Eight neutrons in the 0j15/2 shell with a schematic force: bounds on the lowest I = 24 level

Eight neutrons occupy one j = 15/2 orbit, a finite basis of 16 states. In MeV,
H = 2 n₀ + 2 n₂ − 2 n₄ − 3 n₆ + 3 n₈ + 3 n₁₂ − n₁₄,
where n_J counts the pairs of angular momentum J = 0, 2, …, 14. Bound E, the lowest of the seven levels with total spin I = 24.

Bounds are rounded outwards (lower ones down, upper ones up), and the certificate's collected terms down. Gaps and percentages come from the printed numbers.

⟨H⟩ depends only on the mean n_J ≥ 0, so minimizing it under any conditions that every state obeys bounds E from below. There are 8·7/2 = 28 pairs, so E ≥ 28·(−3) = −84. Written as a sum over pairs, I² fixes X = 6 n₂ + 20 n₄ + 42 n₆ + 72 n₈ + 110 n₁₀ + 156 n₁₂ + 210 n₁₄ at I(I + 1) + 8·6·j(j + 1) = 600 + 3060 = 3660. These sum rules give −54.43, at n₆ = 185/14 and n₁₄ = 207/14.

The square of the rank-k multipole operator (k = 2, …, 15) can't be negative. Recoupled into pairs, it is G_k = 8 + 2 Σ R_k(J) n_J ≥ 0, with R_k(J) = −16{15/2 15/2 J; 15/2 15/2 k} (a 6j symbol). With v particles unpaired (the seniority), the quasi-spin Casimir gives n₀ = (8 − v)(10 − v)/32. The levels divide into 1 with v = 4, 3 with v = 6 and 3 with v = 8, so n₀ ≤ 3/4.

Of these 15 inequalities the minimum violates five. Each step imposes the violated one that raises the bound most. Only the closest runners-up are named, and bounds come from the unrounded minima.
1. G₄ = 8 + (529074 n₀ + 297882 n₂ − 57214 n₄ − 233478 n₆ − 82278 n₈ + 179010 n₁₀ + 85722 n₁₂ − 248430 n₁₄)/264537 is −17.5 there. Imposing G₄ ≥ 0 gives E ≥ −30.14, at n₆ ≈ 6.61, n₁₀ ≈ 11.09 and n₁₄ ≈ 10.30. In its place, G₇ (which was −5.3) would give −49.65, G₁₃ (which was −2.0) would give −52.54 and G₆ (which was −0.12) would give −54.07.
2. G₅ = 8 − (25194 n₀ + 9386 n₂ − 8758 n₄ − 7462 n₆ + 6738 n₈ + 4914 n₁₀ − 9438 n₁₂ + 11154 n₁₄)/12597 is −1.53 there. Imposing G₅ ≥ 0 gives E ≥ −27.09, at n₆ ≈ 6.77, n₁₀ ≈ 10.27, n₁₂ ≈ 1.04 and n₁₄ ≈ 9.92. In its place, G₆ (which was −4.2) would give −27.47 and G₁₀ (which was −3.3) would give −29.35.
3. G₆ = 8 + (125970 n₀ + 21242 n₂ − 55590 n₄ + 4802 n₆ + 39882 n₈ − 36270 n₁₀ + 16354 n₁₂ − 38870 n₁₄)/62985 is −3.25 there. Imposing G₆ ≥ 0 gives E ≥ −22.04, at n₀ ≈ 0.8353, n₆ ≈ 6.813, n₁₀ ≈ 7.737, n₁₂ ≈ 2.338 and n₁₄ ≈ 10.276. In its place, G₁₀ (which was −3.2) would give −26.63.
4. Imposing n₀ ≤ 3/4 gives E ≥ −21.53, at n₀ = 3/4, n₆ ≈ 6.86, n₁₀ ≈ 7.72, n₁₂ ≈ 2.56 and n₁₄ ≈ 10.11. In its place, G₁₀ (which was −0.25) would give −21.85.
5. G₁₀ = 8 + (1560090 n₀ − 747270 n₂ + 527850 n₄ − 449190 n₆ + 474810 n₈ − 515014 n₁₀ − 244902 n₁₂ − 12054 n₁₄)/780045 is −0.51 there. Imposing G₁₀ ≥ 0 gives E ≥ −20.53, at n₀ = 3/4, n₄ ≈ 0.321, n₆ ≈ 6.62, n₁₀ ≈ 7.35, n₁₂ ≈ 2.86 and n₁₄ ≈ 10.10.
Now all 15 hold, and G₅ is no longer tight. For a certificate, subtract the conditions with rounded multipliers, collect terms, and give all 28 pairs the lowest coefficient:
H ≥ H − 2.435 G₄ − 2.821 G₆ − 11.79 (3/4 − n₀) − 1.975 G₁₀ − 0.01778 (X − 3660)
≥ −1.6157 − 0.6720 n₀ + 0.0920 n₂ − 0.6757 n₄ − 0.6755 n₆ − 0.5113 n₈ − 0.6752 n₁₀ − 0.6752 n₁₂ − 0.6757 n₁₄
≥ −1.6157 − 28·0.6757 ≥ −20.54. The unrounded certificate, which isn't printed, proves the stronger −20.53.
Leaving out one group at a time, the linear program falls to −49.65 without the even-rank G_k and to −21.83 without seniority, and can spare the odd-rank G_k.

Trial states in this sector bound E from above. The one of seniority 4, with n_J ≈ 0.75, 1.04, 1.30, 2.07, 3.20, 4.59, 6.58, 8.48, gives E ≤ 15.63. One of greatest G₂, with n_J ≈ 0.40, 0.87, 2.21, 2.58, 2.84, 3.95, 5.93, 9.24, gives E ≤ 7.46. The best I = 24 vector in 22 determinants (10 ms), with n_J ≈ 0.25, 0.51, 1.48, 3.09, 2.81, 5.74, 5.57, 8.55, gives E ≤ 5.88. The best vector's excess of 26.42 MeV over −20.54 comes from the certificate's terms (multiplier times value in the unrounded state), led by 2.435·2.82 for G₄ (26%), 1.975·3.26 for G₁₀ (24%), 2.821·2.25 for G₆ (24%) and 11.79·0.500 for (3/4 − n₀) (22%).

For O of the form a†a†a† (T1) or a†a†a (T2), the three-body terms of O†O + OO† ≥ 0 cancel, which leaves 40 matrix conditions on the n_J, of size ≤ 8. Step 5 violates 25, above all T2 at rank 7/2. That one implies 48 n₀ − 21 n₂ + 106 n₄ − 39 n₆ + 93 n₈ − 3 n₁₀ − 2 n₁₂ − 22 n₁₄ ≥ 0, where step 5 has −438, and this cut alone gives −11.16. With all 40, a minimum (uncertified) has n_J ≈ 0.36, 0.39, 1.52, 3.60, 2.42, 5.61, 5.18, 8.94.
conditions | E ≥ | gap | time
sum rules | −54.43 | 965% | <1 ms
linear program | −20.53 | 423% | 3 ms
+ T1 | −5.97 | 190% | 30 ms
+ T2 | 1.52 | 70% | 80 ms
Gaps to the upper bound are shares of the 6.25 MeV of binding below 12.13, the mean energy of all states. So 1.52 ≤ E ≤ 5.88 MeV, with the lower bound from the T2 row, whose own certificate isn't printed.

Nearby spins have these numbers of levels, two lower bounds and upper bound.
I | levels | linear program | + T1, T2 | E ≤
20 | 15 | −23.73 | −2.86 | 3.32
21 | 10 | −22.98 | −1.84 | 6.49
22 | 10 | −22.20 | −0.77 | 4.43
23 | 6 | −15.49 | 0.50 | 9.55
24 | 7 | −20.53 | 1.52 | 5.88
25 | 4 | −13.75 | 2.80 | 6.79
26 | 4 | −12.82 | 4.03 | 9.26
27 | 2 | −11.86 | 5.33 | 11.83
A further trial vector, of unrestricted spin, puts the ground state at or below −9.60. Run on all 32 possible spins, listed or not, the linear program leaves I ≤ 28 for it, the least bound among the rest being −8.77 at I = 30. Adding T1 and T2 leaves I = 0, 2, 3, 4, 5, 6, 7, 8, 9, 10 or 11, the least bound among the rest being −9.18 at I = 12.